Three proposed lower bounds for 8 electrons (5 up, 3 down) in a 2D trap

In the 2D continuum and in oscillator units, 8 electrons (5 up, 3 down) have H = Σ (pᵢ² + rᵢ²)/2 + Σ 3/(4rᵢⱼ), with 28 pairs. E is the lowest energy.
Test these claims.
(a) The ground state without repulsion, at 16, has a mean rᵢⱼ² of 30/7. By Jensen's inequality E ≥ 16 + 21/√(30/7).
(b) The oscillator shells give at least 16, and by convexity the classical potential energy is at least 31.5/6^(1/3), so E ≥ 16 + 31.5/6^(1/3).
(c) Use 1/r ≥ 3/(2·2.4) − r²/(2·2.4³) and Σ rᵢⱼ² ≤ 8Σ rᵢ², then fill the softened oscillator: E ≥ 16·√(1 − 6/2.4³) + 31.5/2.4.

Final and intermediate bounds are rounded outwards (lower ones down, upper ones up) unless marked otherwise, with their coefficients rounded in the safe direction. Gaps come from the printed bounds.

1. A determinant. Fill the unit oscillator's orbitals, labelled by right and left circular quanta: (0,0) (1,0) (0,1) (2,0) (0,2) for spin up; (0,0) (1,0) (0,1) for spin down. The pair distribution follows from the form factors ⟨a|e^(ik·r)|b⟩, quoted without e^(−x/2), where x = k²/2. Each mode contributes the Laguerre polynomial Lₙ(y) on the diagonal, and the squared modulus (m!/n!)y^(n−m)[Lₘ^(n−m)(y)]² between m < n quanta, with y = x/2. The squared form factors between different orbitals are x/2 for (0,0)(1,0), (0,0)(0,1); x²/8 for (0,0)(2,0), (0,0)(0,2); x²/4 for (1,0)(0,1); x − x²/2 + x³/16 for (1,0)(2,0), (0,1)(0,2); x³/16 for (1,0)(0,2), (0,1)(2,0); x⁴/64 for (2,0)(0,2).
The diagonal form factors sum to 8 − 4x + x²/4, whose square is 64 − 64x + 20x² − 2x³ + x⁴/16.
Exchange removes the sum of all squared moduli, 5 + 2x² + x⁴/16 (spin up) and 3 + x² (spin down).
Halving the rest, Σ⟨e^(ik·rᵢⱼ)⟩ = (28 − 32x + 17x²/2 − x³)e^(−x). By Fourier transformation, xʲe^(−x) adds to ⟨rˢ⟩ the Gaussian's value times (−s/2)(1 − s/2)…(j − 1 − s/2).
In Σ⟨1/rᵢⱼ⟩ the powers of x count as 1, 1/2, 3/4, 15/8 times √(π/2), which gives (28 − 16 + 51/8 − 15/8)·√(π/2) ≤ 20.680.
No particle can lose a quantum, so the centre of mass is in its ground state, and the relative motion has the oscillator energy 8 + 7 = 15, half of it kinetic.

2. The upper bound. Stretching only the relative coordinates by t gives ⟨H⟩ ≤ 1 + 15/(2t²) + 15t²/2 + 15.51/t. At t = 1.23, E ≤ 29.92.

3. A bound that holds. 1/r is convex in r², so 1/r ≥ 3/(2d) − r²/(2d³) for any d > 0, which leaves a solvable oscillator. The sum of rᵢⱼ² is the particle number times the sum of squared distances from the centre of mass, so only the relative modes soften, to a frequency Ω. Here Ω² = 1 − 6/d³ and the constant is 31.5/d. Filling shells, the relative modes give at least 15Ω. At and near the optimized d:
d = 2.2: Ω = √(1 − 6/2.2³) ≥ 0.6606 and E ≥ 1 + 15·0.6606 + 31.5/2.2 ≥ 25.22
d = 2.4: Ω = √(1 − 6/2.4³) ≥ 0.7523 and E ≥ 1 + 15·0.7523 + 31.5/2.4 ≥ 25.40
d = 3: Ω = √(1 − 6/3³) ≥ 0.8819 and E ≥ 1 + 15·0.8819 + 31.5/3 ≥ 24.72

4. The claims.
(a) comes to about 26.14, which the bounds here don't decide. The argument fails. Jensen's inequality needs the mean rᵢⱼ² of the interacting state, which is free to expand.
(b) comes to 33.33 (rounded down), and is false: the trial state lies at least 3.41 below it. Both numbers use the whole trap.
(c) comes to 25.16 (rounded down), and is sound. It softens the centre of mass too, which step 3 avoids.

Result: 25.40 ≤ E ≤ 29.92. Relative to the trial energy's rise above the free level, 29.92 − 16 = 13.92, the gaps are 32.5% (tangent) and 34.2% (claim (c)).